Proving the ground-state spin of a square antiprism as a site energy varies

The eight sites have one orbital each, and the 16 bonds are 1–2–…–8, 1–3, 1–7, 1–8, 2–4, 2–8, 3–5, 4–6, 5–7 and 6–8. The Hamiltonian is H = −t Σ hᵢⱼ + U Σ nᵢ↑nᵢ↓, where hᵢⱼ = Σσ (c†ᵢσ cⱼσ + h.c.) hops along a bond. Here t = 1 and U = 4, so energies are in units of t.

Let H(λ) be this Hamiltonian with the energy of sites 1, 2, 3 and 4 raised by λ. E(S) is the finite model's lowest energy with four electrons and total spin S. Which spin is lowest at each point of 1.5 ≤ λ ≤ 4?

Lower bounds are rounded down, intervals where the spin is proved are rounded inwards, and those that contain a crossing outwards. Percentages come from the printed intervals.

Values on a grid prove nothing in between, but each E is a minimum of functions linear in λ, and so is concave. It therefore lies above the chord through any two lower bounds, between their points, and below the straight line ⟨H(λ)⟩ of any one trial state, whose slope is that state's occupation of the shifted sites. The lower bounds below come from verified Cholesky factorizations (the numbers of multiplets are 336 for S = 0 and 378 for S = 1; 0.5 s in all), and the lines from the lowest state at each point, rounded upwards.

λ | E(0) ≥ | line above E(0) | E(1) ≥ | line above E(1) | other spins ≥
1.5 | −6.9193 | −9.1075 + 1.459λ | −7.0693 | −9.3877 + 1.5457λ | −4.3093
2.5 | −5.6212 | −8.1284 + 1.0029λ | −5.6554 | −8.8734 + 1.2873λ | −3.0566
2.62 | −5.5035 | −8.0167 + 0.9593λ | −5.5027 | −8.7971 + 1.2575λ | −2.9254
2.8 | −5.3365 | −7.8472 + 0.8968λ | −5.2804 | −8.6746 + 1.2123λ | −2.7367
4 | −4.4738 | −6.7362 + 0.5657λ | −4.0301 | −7.4196 + 0.8475λ | −1.7608

The lines above E(0) from λ = 2.8 and 4 meet at λ ≈ 3.3555, at a height of −4.8380. The nearest rival chord, under E(1), is at −4.7016 there and clears both ends too, so S = 0 on that whole interval. Between λ = 2.5 and 2.62, the chord under E(0) minus the line −8.8734 + 1.2873λ above E(1) goes from 0.03395 to −0.002826, which gives S = 1 from 2.5 up to 2.610. Between λ = 2.8 and 2.62, the chord under E(1) minus the line −7.8472 + 0.8968λ above E(0) goes from 0.05576 to −0.005116, which gives S = 0 from 2.8 down to 2.636. The points were chosen one at a time, each near the middle of a long stretch that was still open. Using every interval's chords and the lines from its two ends, they decide this much:

point added | proved | share of the range left open
1.5 and 4 | S = 1 on (1.5, 1.76); S = 0 on (3.32, 4) | 62%
2.5 | S = 1 on (1.5, 2.56); S = 0 on (2.93, 4) | 15%
2.8 | S = 1 on (1.5, 2.6); S = 0 on (2.64, 4) | 1.6%
2.62 | S = 1 on (1.5, 2.616); S = 0 on (2.618, 4) | 0.080%

The triplet and the singlet cross somewhere in 2.616 ≤ λ ≤ 2.618. At λ = 2.62 their lines' slopes are 1.2575 and 0.9593, so raising λ favours the singlet.